Rydberg blockade on a 19-site fragment of the face-centred cubic lattice, at detuning Δ = 2

Among 19 atoms, the blockaded pairs are the path 8–9–…–12, 1–2, 1–4, 1–6, 2–3, 2–4, 2–5, 2–6, 2–7, 3–5, 3–7, 4–5, 4–6, 4–8, 4–9, 5–7, 5–8, 5–9, 6–7, 6–9, 6–10, 7–9, 7–10, 10–13, 10–14, 11–13, 11–14, 11–15, 11–16, 12–15, 12–16, 13–14, 13–15, 13–17, 13–18, 14–16, 14–18, 14–19, 15–16, 15–17, 15–18, 16–18, 16–19, 17–18, 18–19. No such pair may be doubly excited. In units of half the Rabi frequency, H = −Σ σˣᵢ − Δk on the allowed configurations, where k counts excited atoms and Δ = 2. Bound the lowest energy E₀.

Bounds, including those on Hψ/ψ, ⟨k⟩ and the cliques' levels, are rounded outwards (lower ones down, upper ones up). Widths come from the printed bounds.

Keeping the blockade only inside the cliques {1,2,6}, {3,7}, {4,5,8,9}, {10,11,13}, {12,15}, {14,16,18,19}, {17} enlarges the space, which can only lower the energy. Each clique is then a superatom whose drive grows as √size, with lowest level −(2 + √(4 + 4×4))/2 > −3.237, −(2 + √(4 + 4×3))/2 = −3, −(2 + √(4 + 4×2))/2 > −2.733 and −(2 + √(4 + 4×1))/2 > −2.415, so E₀ ≥ −2×3.237 − 2×3 − 2×2.733 − 2.415 = −20.355.

Off-diagonal elements are ≤ 0, so E₀ ≥ min Hψ/ψ for any ψ > 0 (Barta). The N(k) configurations with k excitations leave at most F(k) atoms free to be excited. Take ψ = 1.08ᵏ. Then Hψ/ψ (last column) is lowest for an excited set that leaves the most free:
k | N | such a set | its free atoms | F | −k/1.08 − 2k − 1.08F ≥
0 | 1 | {} | {1…19} | 19 | −20.52
1 | 19 | {1} | {3,5,7…19} | 15 | −19.13
2 | 123 | {1,3} | {8…19} | 12 | −18.82
3 | 326 | {1,3,8} | {10…19} | 10 | −19.58
4 | 371 | {1,3,8,10} | {12,15…19} | 6 | −18.19
5 | 168 | {1,3,8,10,12} | {17,18,19} | 3 | −17.87
6 | 28 | {1,3,8,10,12,17} | {19} | 1 | −18.64
7 | 1 | {1,3,8,10,12,17,19} | {} | 0 | −20.49
So this ψ gives E₀ ≥ −20.52. From above, ψ = 3.3ᵏ weights the rows by N×10.89ᵏ, mostly k = 4 (5.4%), k = 5 (26.7%), k = 6 (48.5%) and k = 7 (18.9%). The unrounded weights give ⟨k⟩ ≥ 5.799, so E₀ ≤ −(2 + 2/3.3)⟨k⟩ ≤ −15.11.

Now let ψ be any function of k. Barta gives E₀ ≥ −18.46 if every ratio r(k) = ψ(k+1)/ψ(k) has F(k)r(k) ≤ 18.46 − 2k − k/r(k−1). Rounding each down:
  r(0) = 18.46/19 → 0.971
  r(1) = (18.46 − 2 − 1/0.971)/15 → 1.028
  r(2) = (18.46 − 4 − 2/1.028)/12 → 1.042
  r(3) = (18.46 − 6 − 3/1.042)/10 → 0.958
  r(4) = (18.46 − 8 − 4/0.958)/6 → 1.047
  r(5) = (18.46 − 10 − 5/1.047)/3 → 1.228
  r(6) = (18.46 − 12 − 6/1.228)/1 → 1.574
and finally 18.46 − 14 − 7/1.574 ≈ 0.013 ≥ 0. This is a tridiagonal eigenproblem with squared off-diagonals (k+1)F(k) = 19, 30, 36, 40, 30, 18, 7. Rayleigh's upper bound replaces F(k) by its mean (k+1)N(k+1)/N(k), giving 19, 2²×123/19 ≈ 25.9, 3²×326/123 ≈ 23.9, 4²×371/326 ≈ 18.2, 5²×168/371 ≈ 11.3, 6²×28/168 ≈ 6.00, 7²×1/28 ≈ 1.75.

Or each excited atom brings its own factor:
atoms | neighbours | factor | true occupation ≈
1, 3, 8, 12, 17, 19 | 1: {2,4,6} | 1.83 | 0.82
2, 4, 5, 15, 16, 18 | 2: {1,3…7} | 0.32 | 0.004
6, 7, 9, 11, 13, 14 | 6: {1,2,4,7,9,10} | 0.54 | 0.01
10 | 10: {6,7,9,11,13,14} | 1.72 | 0.79
Of the 1037 configurations, none is worse than the first of these three:
  {5,6,14,15} excited, none free: −8 − 2/0.32 − 2/0.54 ≥ −17.954
  {3,4,10,16,17} excited, none free: −10 − 2/1.83 − 2/0.32 − 1/1.72 ≥ −17.925
  {3,6,8,14,15} excited, none free: −10 − 2/1.83 − 2/0.54 − 1/0.32 ≥ −17.922
So E₀ ≥ −17.954, against −20.52 with one factor.

Barta's and Rayleigh's bounds, each optimized separately, with parameters counted after symmetry and widths relative to the 3.0144 that driving provably gains below −14:
  ψ(k), from the two tridiagonal eigenvalues (7 parameters): [−18.4578, −15.3505], 103%
  a factor per excited atom (4 parameters): [−17.8696, −17.0066], 29%
  × a function of k (10 parameters): [−17.2149, −17.0102], 6.8%
  × a factor per free atom (13 parameters): [−17.0659, −17.0138], 1.7%
  × second-neighbour pair factors (17 parameters): [−17.0333, −17.0141], 0.64%
  eigenvector (all 1037 configurations): [−17.0145, −17.0144]

Elsewhere ψ(k) gives [−3.98, −3.70] at Δ = −4, [−10.60, −8.38] at Δ = 0 and [−140.36, −140.08] at Δ = 20. For large Δ the ends approach −7Δ − 7/Δ and −7Δ − 1.75/Δ.